Bounds on the spin states of ions of spin 1/2 and 1 joined by a ligand at 80°

The cluster has five orbitals and seven electrons, with model parameters in eV:
- ion A: orbital d₁ at ε = −2; U = 6
- ligand L: orbitals x and y at ε = −6; U = 4, J = 1.2
- ion B: orbitals d₁ and d₂ at ε = −6; U = 6, J = 1
Each atom has Σ εᵢnᵢ + U Σ nᵢ↑nᵢ↓, plus Kanamori's (U − 5J/2)nᵢnⱼ − 2J Sᵢ·Sⱼ + J(c†ᵢ↑c†ᵢ↓cⱼ↓cⱼ↑ + h.c.) for each pair of its orbitals. The hopping −t Σσ (c†ᵢσ cⱼσ + h.c.) has t = 0.64 for A(d₁)–L(x); t = −0.64 for B(d₁)–L(x); t = 0.77 for A(d₁)–L(y) and B(d₁)–L(y).

E(S) is this finite model's lowest energy with total spin S, measured from −23 eV, the rounded minimum without hopping. Which spin is lowest, and how much of the Hilbert space does a proof need?

Bounds are rounded outwards (lower ones down, upper ones up, after a tiny safety margin that can shift even round values). Differences and percentages come from the printed numbers, and those marked ≤ are rounded up.

Write n(s) for an atom with n electrons and spin s. The atomic multiplets used below are
- A: 0(0) at 0; 1(1/2) at −2; 2(0) at 2
- L: 2(1) at −11.6; 2(0) at −9.2 and −6.8; 3(1/2) at −12; 4(0) at −12
- B: 1(1/2) at −6; 2(1) at −9; 2(0) at −7; 3(1/2) at −5

Sort the states of spin S into classes by the multiplet on each atom. If a state's parts have lengths xₖ, then ⟨H⟩ ≥ Σ fₖxₖ² − 2Σ τₖₗxₖxₗ, where fₖ is class k's atomic energy and τₖₗ, for l < k, is the norm of the hopping between two classes. So this comparison matrix's lowest eigenvalue bounds E(S) from below. H also conserves the parity of the electron count in each of {A(d₁), L(x), L(y), B(d₁)} and B(d₂), so each parity sector can have its own matrix, and E(S) is at least the least of their bounds. Numerically a lowest state lies in (even, odd) for S = 1/2 and 3/2. There the matrix has 10 classes for S = 1/2 and four classes for S = 3/2.

class | A L B | f | τ to earlier rows, S = 1/2 | τ to earlier rows, S = 3/2 | x² at the bound, S = 3/2 | true weight
1 | 1(1/2) 4(0) 2(1) | 0 | – | – | 0.898 | 0.898
2 | 1(1/2) 4(0) 2(0) | 2 | – | no such state | – | –
3 | 1(1/2) 3(1/2) 3(1/2) | 4 | 1.00 to 1, 1.00 to 2 | 1.00 to 1 | 0.050 | 0.050
4 | 2(0) 3(1/2) 2(1) | 4 | 1.00 to 1 | 1.00 to 1 | 0.050 | 0.050
5 | 0(0) 4(0) 3(1/2) | 6 | 1.42 to 3 | no such state | – | –
6 | 2(0) 3(1/2) 2(0) | 6 | 1.00 to 2 | no such state | – | –
7 | 2(0) 4(0) 1(1/2) | 7 | 1.23 to 4, 0.708 to 6 | no such state | – | –
8 | 2(0) 2(1) 3(1/2) | 8.4 | 1.00 to 3, 0.501 to 4, 0.867 to 6 | 1.00 to 3, 1.00 to 4 | 0.002 | 0.002
9 | 2(0) 2(0) 3(1/2) | 10.8 | 1.00 to 3, 0.867 to 4, 0.501 to 6 | no such state | – | –
10 | 2(0) 2(0) 3(1/2) | 13.2 | 1.00 to 3, 0.867 to 4, 0.501 to 6 | no such state | – | –

With their entries unrounded, the matrices' lowest eigenvalues are at least −0.55425 and −0.47219. Next, keep all states below a cut in f. Alone they give an upper bound. Keeping their coupling to the rest, whose own block is replaced by floors from its comparison matrix, gives a lower bound. For S = 3/2 the cuts keep 1, 1, 7, 9 and 10 of 10 states. The last row is a verified diagonalization, and the others took 0.1 s in all.

method | E(1/2) | E(3/2)
classes by charge alone | ≥ −0.7653 | ≥ −0.4765
classes by multiplet | ≥ −0.5973 | ≥ −0.4765
classes by multiplet and parity | ≥ −0.5543 | ≥ −0.4722
cut at 1 eV | [−0.555, 0.001] | [−0.473, 0.001]
cut at 3 eV | [−0.555, 0.001] | [−0.473, 0.001]
cut at 6 eV | [−0.4706, −0.4505] | [−0.4715, −0.4505]
cut at 10 eV | [−0.4697, −0.4565] | [−0.4715, −0.4714]
cut at 16 eV | [−0.4697, −0.4696] | [−0.4715, −0.4714]
all states | [−0.46962, −0.46961] | [−0.47148, −0.47147]

For S = 3/2 the multiplet bound in the sector shown misses the last row's upper end by 0.00072 eV, or 0.15% of |E(3/2)|, which measures the gain from hopping. Making the true state's couplings between classes all negative changes nothing, so the slack comes from its parts not attaining the norms and floors. The ground state is a quartet, and the doublet is 1.85 to 1.87 meV higher. Given its upper bound, the rows down to the cut at 6 eV already exclude the other spin shown. Comparing the bounds by multiplet and parity with each other would wrongly favour S = 1/2.

With every hopping scaled, the bound by multiplet and parity and a numerical eigenvector give these brackets.

factor | E(1/2) | E(3/2) | width/|E(3/2)|
0.25 | [−0.03155, −0.03118] | [−0.03121, −0.03119] | ≤0.07%
0.5 | [−0.1289, −0.1231] | [−0.12333, −0.12326] | 0.057%
1.5 | [−1.342, −0.989] | [−0.9985, −0.9958] | 0.27%
2 | [−2.450, −1.634] | [−1.6522, −1.6464] | 0.35%